TE gap above band 5 of a hexagonal photonic crystal of round holes, with plane group p6mm

Light in the plane of an infinite crystal obeys −∇·(∇H/ε) = (2πν)² H, for the field perpendicular to the plane, where ν is 1 over the vacuum wavelength. The cell is spanned by two unit vectors 120° apart. With centres in fractional coordinates, ε = 1 in discs of radius 0.23 centred at (1/3, 2/3) and (2/3, 1/3); and ε = 16 elsewhere. Bound max ν₅(k) and min ν₆(k) over the Brillouin zone.

Bounds, including that on |k|, are rounded outwards (lower ones down, upper ones up). So are the percentages that bound gap/midgap, which come from the printed bounds on ν.

Wave vectors are listed in the reciprocal basis, so exp(2πi G·r) is periodic for integers G = (h, j), and |G|² = (4/3)[h² + hj + j²]. The discs fill f = 2×π×0.23²/(√3/2) ≈ 0.3838 of the cell. So 1/ε has mean 0.4223 and Fourier coefficients (15/16) × f F S, where F = 2J₁(x)/x at x = 2π|G| × radius, and S is the mean of exp(−2πi G·r) over the centres. These are the first few, with each entry calculated from unrounded values:

G | G² | x | F | S | coefficient
(1, 0) | 4/3 | 1.67 | 0.690 | −0.5 | −0.1241
(1, 1) | 4 | 2.89 | 0.262 | 1 | 0.0943
(2, 0) | 16/3 | 3.34 | 0.123 | −0.5 | −0.0221
(2, 1) | 28/3 | 4.41 | −0.094 | −0.5 | 0.0169
(3, 0) | 12 | 5.01 | −0.131 | 1 | −0.0472
(2, 2) | 16 | 5.78 | −0.109 | 1 | −0.0391
(3, 1) | 52/3 | 6.02 | −0.091 | −0.5 | 0.0163

Write [g] for a function's matrix in the kept plane waves. Ritz's method, with [1/ε], gives upper bounds. By Cauchy–Schwarz, multiplication by a positive g is at least the operator that is [1/g]⁻¹ on those waves and 0 on the rest. Apply that to g = 1/ε − 1/c, with a constant c > 16. The omitted waves then decouple and see ε = c. So replacing [1/ε] by 1/c + [1/g]⁻¹ gives lower bounds, so long as each omitted wave has |k + G|² ≥ cν².

Symmetry and time reversal leave 1/12 of the zone, a triangle with corners Γ = (0, 0), M = (1/2, 0) and K = (1/3, 1/3). There |k| ≤ 0.667, so c = (least omitted |G| − 0.667)²/0.58², rounded down, serves up to ν = 0.58. The usual inverse rule, [ε]⁻¹, is the limit c → ∞, which has no such guarantee. Where a coarse search puts the edges:

waves | next G² | c | ν₅ at M | ν₆ at Γ | ν₆ by the inverse rule | time
19 | 28/3 | 16.9 | [0.400, 0.598] | [0.366, 0.714] | 0.503 | 3 ms
61 | 76/3 | 56.6 | [0.446, 0.487] | [0.499, 0.574] | 0.506 | 6 ms
199 | 76 | 192 | [0.449, 0.468] | [0.507, 0.539] | 0.508 | 52 ms
595 | 676/3 | 611 | [0.4505, 0.4599] | [0.509, 0.526] | 0.509 | 0.6 s

With 595 waves, the symmetry points and corners have:

k | vacuum ν² | ν₅ | ν₆
Γ | 0, 4/3 (×6) | [0.390, 0.402] | [0.509, 0.526]
M | 1/3 (×2), 1 (×2), 7/3 (×4) | [0.450, 0.460] | [0.519, 0.536]
K | 4/9 (×3), 16/9 (×3) | [0.426, 0.438] | [0.543, 0.558]

The quadratic form is convex in k. So on a triangle, the top Ritz value in the centre's five lowest states is greatest at a corner, and bounds ν₅ from above. Five triangles give ν₅ ≤ 0.473:

corners | its ν there
Γ, (1/4, 0), (1/6, 1/6) | 0.419, 0.432, 0.436
(1/6, 1/6), (1/3, 1/12), K | 0.440, 0.453, 0.462
(1/4, 0), (1/3, 1/12), (1/6, 1/6) | 0.433, 0.452, 0.432
(1/4, 0), M, (1/3, 1/12) | 0.438, 0.473, 0.450
(1/3, 1/12), M, K | 0.457, 0.470, 0.455

For ν₆, take the lower-bound form, replace it by its tangent in k at the centre, and add a large penalty, of rank five, on its own five lowest states there. The least eigenvalue is then at most ν₆², and concave in k, so it's least at a corner. Five triangles give ν₆ ≥ 0.504:

corners | its ν there
Γ, (1/8, 0), (1/12, 1/12) | 0.504, 0.509, 0.510
(1/12, 1/12), (1/4, 0), (1/6, 1/6) | 0.509, 0.510, 0.514
(1/8, 0), (1/4, 0), (1/12, 1/12) | 0.509, 0.512, 0.508
(1/6, 1/6), M, K | 0.508, 0.508, 0.531
(1/4, 0), M, (1/6, 1/6) | 0.511, 0.513, 0.511

Now bisect the worst cell repeatedly, each half keeping its parent's bound if that is better.

triangles | max ν₅ ≤ | min ν₆ ≥ | gap/midgap ≥ | time
1 + 1 | 0.499 | 0.445 | not proved | 0.4 s
5 + 5 | 0.473 | 0.504 | 6.3% | 2.0 s
20 + 20 | 0.460 | 0.509 | 10.1% | 8.8 s

So 0.460 < ν < 0.509 has no TE mode. Conversely ν₅ ≥ 0.4505 at M and ν₆ ≤ 0.526 at Γ, which encloses both edges and limits the ratio to 15.5%. Before rounding, the cutoff's uncertainty in those two levels makes up nearly all of the enclosures' combined width. Those two Ritz states hold 96% and 86% of their electric energy where ε = 16.

TM modes fill this gap: band 7 runs from below 0.449 at M to above 0.522 at Γ and band 9 runs from below 0.503 at K to above 0.56 at M.

With 301 waves and other sizes:

radius | max ν₅ | min ν₆
0.2 | [0.427, 0.438] | [0.457, 0.481]
0.22 | [0.441, 0.454] | [0.491, 0.515]
0.24 | [0.459, 0.475] | [0.524, 0.551]
0.26 | [0.427, 0.508] | [0.561, 0.589]

Raising ε anywhere lowers every frequency, so 0.475 < ν < 0.491 stays free of TE modes even if each radius errs independently by up to 0.01.